Bounds on the magnetization of the Hubbard model on a chain with four-rings and three sites per cell at n = 1

Spin-½ electrons move on an infinite one-dimensional lattice with sites A, B and C in each cell. Each cell's bonds, with the far end's cell offset in brackets, are of three types:
  α: A–B
  β: B–C
  γ: A–B(1), B–A(1)
Coordination numbers are 3 for A, 4 for B, and 1 for C.

  H = −Σ_bonds t T_ij + Σ_sites (U/2) q_i²,

with T_ij = Σ_σ (c†_iσ c_jσ + h.c.) and q_i = n_i − 1. Here t = 1 and U = 8. There is n = 1 electron per site. Let m be twice the total Sᶻ per site, and e(m) the lowest energy per site at that m. How large can m be in a ground state, with and without a field term −b m?

Bounds are rounded outwards (lower ones down, upper ones up), the lines' intercepts down and trial values Φ up. Percentages come from the printed numbers, and the percentage of saturation is rounded up.

Lower bounds come from Anderson's argument. In a symmetry-averaged state equivalent terms have equal means, so one cell of H − 2bSᶻ has the same mean as any cluster operator h with the same total coefficient for each type of term. That mean is at least the lowest level of h over all particle numbers. The coefficients are optimized on the sites A0 B0 C0 A1, and then on A0 B0 A1 B1 C1 A2 B2, there with T_ij and S_i·S_j allowed on further pairs (S_i the spin at i), in 3 s a point. Sites are named by position, so B1 is site B of cell 1. Upper bounds are from matrix-product states of bond dimension up to 56. The gap between the two is given relative to the energy 0.371 that the lowest trial state gains over uncorrelated sites, filled at random so as to minimize just the on-site terms. These have energy 0.

At m = 1/9, with sites numbered from 1 as listed, the coefficients on four sites, at b = 0, round to
  h = −T_12 − T_23 − 2 T_24 − 0.11 q_1² + 4.11 q_4² + 4 q_2² + 4 q_3² + 0.01 Sᶻ_1 − 0.01 Sᶻ_4.
With 0, 1, 2, … electrons the lowest levels are about 12.00, 5.64, 0.93, −2.135, −2.140, −2.135, 0.93, 5.64, 12.00. The proved minimum gives e ≥ −2.1402/3 ≥ −0.714. A separate certificate, not shown, has less rounded coefficients, and its own minimum over all particle numbers gives −0.713.

At m = 7/9, the coefficients on four sites, at b = 1.35, round to
  h = −T_12 − T_23 − 2 T_24 + 0.24 q_1² + 3.76 q_4² + 4 q_2² + 4 q_3² − 0.89 Sᶻ_1 − 1.81 Sᶻ_4 − 2.7 Sᶻ_2 − 2.7 Sᶻ_3.
The levels are about 12.00, 4.57, −0.65, −3.63, −4.051, −3.63, −0.65, 4.57, 12.00. The proved minimum gives e ≥ [−4.0506 + 1.35 × 7/3]/3 ≥ −0.301.

The table's other lower bounds, including all those on 7 sites, come from separate certificates that are not shown. Unless stated otherwise, what follows uses the better lower bound in each row. Full polarization is m = 1. Each certificate holds at every m, as a line of slope b below e(m).
m | lower bound, 4 sites | lower bound, 7 sites | upper bound | gap | the better bound's line
0 | −0.713 | −0.426 | −0.369 | 15% | −0.426
1/9 | −0.713 | −0.426 | −0.369 | 15% | −0.426
1/3 | −0.710 | −0.422 | −0.371 | 14% | −0.465 + 0.127m
5/9 | −0.601 | −0.339 | −0.289 | 13% | −0.604 + 0.476m
2/3 | −0.451 | −0.280 | −0.238 | 11% | −0.665 + 0.577m
7/9 | −0.301 | −0.210 | −0.172 | 10% | −0.945 + 0.944m
The fully polarized state is a single product state, with e(1) = 0 exactly.

Without a field, no line may lie above a trial energy at the ground state's m. Here the state with m = 1/3 reaches −0.371, so m ≤ (−0.371 + 0.604)/0.476 ≤ 0.49. That is 49% of saturation at most. The lattice is bipartite and half filled, so Lieb's theorem gives finite periodic samples a ground state with m up to 1/3, from sublattices of 1 and 2 sites per cell. By convexity and spin reversal e(0) is the minimum, so full polarization costs at least 0.000 + 0.371 = 0.371 and at most 0.000 + 0.426 = 0.426 per site. To beat the state with m = 7/9, saturation needs b ≥ (0.000 + 0.172)/(2/9) ≥ 0.774.

In a field, m minimizes e − bm. A line a + sm and a trial value Φ of e − bm then require a + (s − b)m ≤ Φ.
  At b = 0.2 the state with m = 1/3 reaches −0.437, so m ≥ (−0.437 + 0.426)/(0 − 0.2) ≥ 0.05 and m ≤ (−0.437 + 0.665)/(0.577 − 0.2) ≤ 0.61.
  At b = 0.4 the state with m = 5/9 reaches −0.511, so m ≥ (−0.511 + 0.426)/(0 − 0.4) ≥ 0.21 and m ≤ (−0.511 + 0.945)/(0.944 − 0.4) ≤ 0.80.
  At b = 0.6 the state with m = 7/9 reaches −0.638, so m ≥ (−0.638 + 0.465)/(0.127 − 0.6) ≥ 0.36 and m ≤ (−0.638 + 0.945)/(0.944 − 0.6) ≤ 0.90.
  At b = 0.8 the state with m = 1 reaches −0.800, so m ≥ (−0.800 + 0.665)/(0.577 − 0.8) ≥ 0.60.

Convexity also brackets the field that holds a given m between chords (lower limits under 0.01 are left out):
  m = 1/9: b ≤ (−0.371 + 0.426)/(2/9) ≤ 0.25
  m = 1/3: b ≤ (−0.238 + 0.422)/(1/3) ≤ 0.56
  m = 5/9: b ≥ (−0.339 + 0.371)/(2/9) ≥ 0.14 and b ≤ (−0.172 + 0.339)/(2/9) ≤ 0.76
  m = 2/3: b ≥ (−0.280 + 0.371)/(1/3) ≥ 0.27 and b ≤ (0.000 + 0.280)/(1/3) ≤ 0.84
  m = 7/9: b ≥ (−0.210 + 0.371)/(4/9) ≥ 0.36 and b ≤ (0.000 + 0.210)/(2/9) ≤ 0.95